Frustrating spins 1/2 on a triangulated polyhedron with 10 vertices

All 10 sites have spin s = 1/2. H = Σ J Sᵢ·Sⱼ over 24 bonds:
J = 1 on 1–6, 2–4, 3–4, 3–6, 4–5, 4–7, 4–8, 4–9, 5–6, 6–7, 6–9, 6–10
J = x on 1–2, 1–3, 1–5, 2–3, 2–5, 4–6, 5–9, 7–8, 7–10, 8–9, 8–10, 9–10
As x rises from 0, bound the first point x* at which the ground state's total spin changes.

Bounds are rounded outwards (lower ones down, upper ones up), and the intercepts and slopes of the states' lines are rounded up. Percentages come from the printed bounds.

Write H = A + xB. For x ≤ 0, Lieb–Mattis applies to the sublattices {1,2,3,5,7,8,9,10} and {4,6}, of spins 8×1/2 = 4 and 2×1/2 = 1, so S = 3. Let E be the lowest energy with S = 3, and F that of the other 5 sectors. Certified diagonalization (<0.1 s) gives, at x = 0:
S | multiplets | energy ≥ | slope ⟨B⟩ ≤
0 | 42 | −2.687 | −1.597
1 | 90 | −3.232 | −0.647
2 | 75 | −3.629 | 0.822
3 | 35 | −3.972 | 2.855
4 | 9 | −0.851 | 2.938
5 | 1 | 2.999 | 3.001

Split B into solvable pieces, with S(…) summing spins:
  0.5 S₅·S(1,2,9) ≥ −0.5×(1/2)×(3/2 + 1) = −0.625; likewise S₉·S(5,8,10)
  0.25 S(1,2,3)² ≥ 0.25×(1/2)×(3/2) = 0.1875; likewise S(7,8,10)²
  0.25 S(1,2,5)² ≥ 0.25×(1/2)×(3/2) = 0.1875; likewise S(8,9,10)²
  0.5 S₃·S(1,2) ≥ −0.5×(1/2)×(1 + 1) = −0.5; likewise S₇·S(8,10)
  S₄·S₆ ≥ −(1/2)×(1/2 + 1) = −0.75
Pairs in several pieces get their full J: 2×0.5 = 1 on 1–2, 1–3, 1–5, 5–9 (and pairs equivalent by symmetry). Subtract the squares' s(s+1) terms, 3×0.75 = 2.25. So B ≥ −2×0.625 + 2×0.1875 + 2×0.1875 − 2×0.5 − 0.75 − 2.25 = −4.5. By Weyl, F ≥ −3.629 − 4.5x while E's state at x = 0 gives E ≤ −3.971 + 2.855x, so x* ≥ 0.342/7.355 ≥ 0.0464.

E and F are concave, so they lie above their chords and below their states' lines ⟨A⟩ + x⟨B⟩. The spin holds while one of E's lines is under F's chords, and has changed once one of F's lines is under E's chords. A coarse scan first finds the spin changed at x = 0.5, so start there.
x = 0.5: E ≥ −2.579 with line −3.92 + 2.683x, and F ≥ −3.752 (S = 1) with line −3.17 − 1.161x.
  −3.971 + 2.855x minus F's chord is −0.342 at 0 and 1.2085 at 0.5, so x* ≥ 0.5×0.342/1.5505 ≥ 0.110.
  S = 2's line from x = 0, −3.628 + 0.822x, minus E's chord is 0.344 at 0 and −0.638 at 0.5, so x* ≤ 0.5×0.344/0.982 ≤ 0.176.
x = 0.15: E ≥ −3.546 with line −3.968 + 2.822x, and F ≥ −3.509 (S = 2) with line −3.624 + 0.778x.
  [0, 0.15] is safe: at worst, at 0.15, −3.544 < −3.509.
  −3.968 + 2.822x minus F's chord is −0.0357 at 0.15 and 1.195 at 0.5, so x* ≥ 0.15 + 0.35×0.0357/1.2307 ≥ 0.1601.
  −3.624 + 0.778x minus E's chord is 0.0387 at 0.15 and −0.656 at 0.5, so x* ≤ 0.15 + 0.35×0.0387/0.6947 ≤ 0.1695.
x = 0.175: E ≥ −3.4752 with line −3.9678 + 2.815x, and F ≥ −3.4889 (S = 2) with line −3.6234 + 0.7692x.
  −3.9678 + 2.815x minus F's chord is −0.03655 at 0.15 and 0.013725 at 0.175, so x* ≥ 0.15 + 0.025×0.03655/0.050275 ≥ 0.1681.
  −3.6234 + 0.7692x minus E's chord is 0.03798 at 0.15 and −0.01359 at 0.175, so x* ≤ 0.15 + 0.025×0.03798/0.05157 ≤ 0.1685.

So 0.1681 ≤ x* ≤ 0.1685. The width is 0.24% of the lower end, and Weyl's bound reached 28% of that end. To first order in x, S = 2 would cross at (−3.629 + 3.972)/(2.855 − 0.822) ≈ 0.169. Classical spins start to cant near 0.162. Further diagonalization finds a ground state with S = 2 at x = 0.169; S = 1 at x = 0.5; S = 0 at x = 1, 1.5, 2, 3, 5 and 10.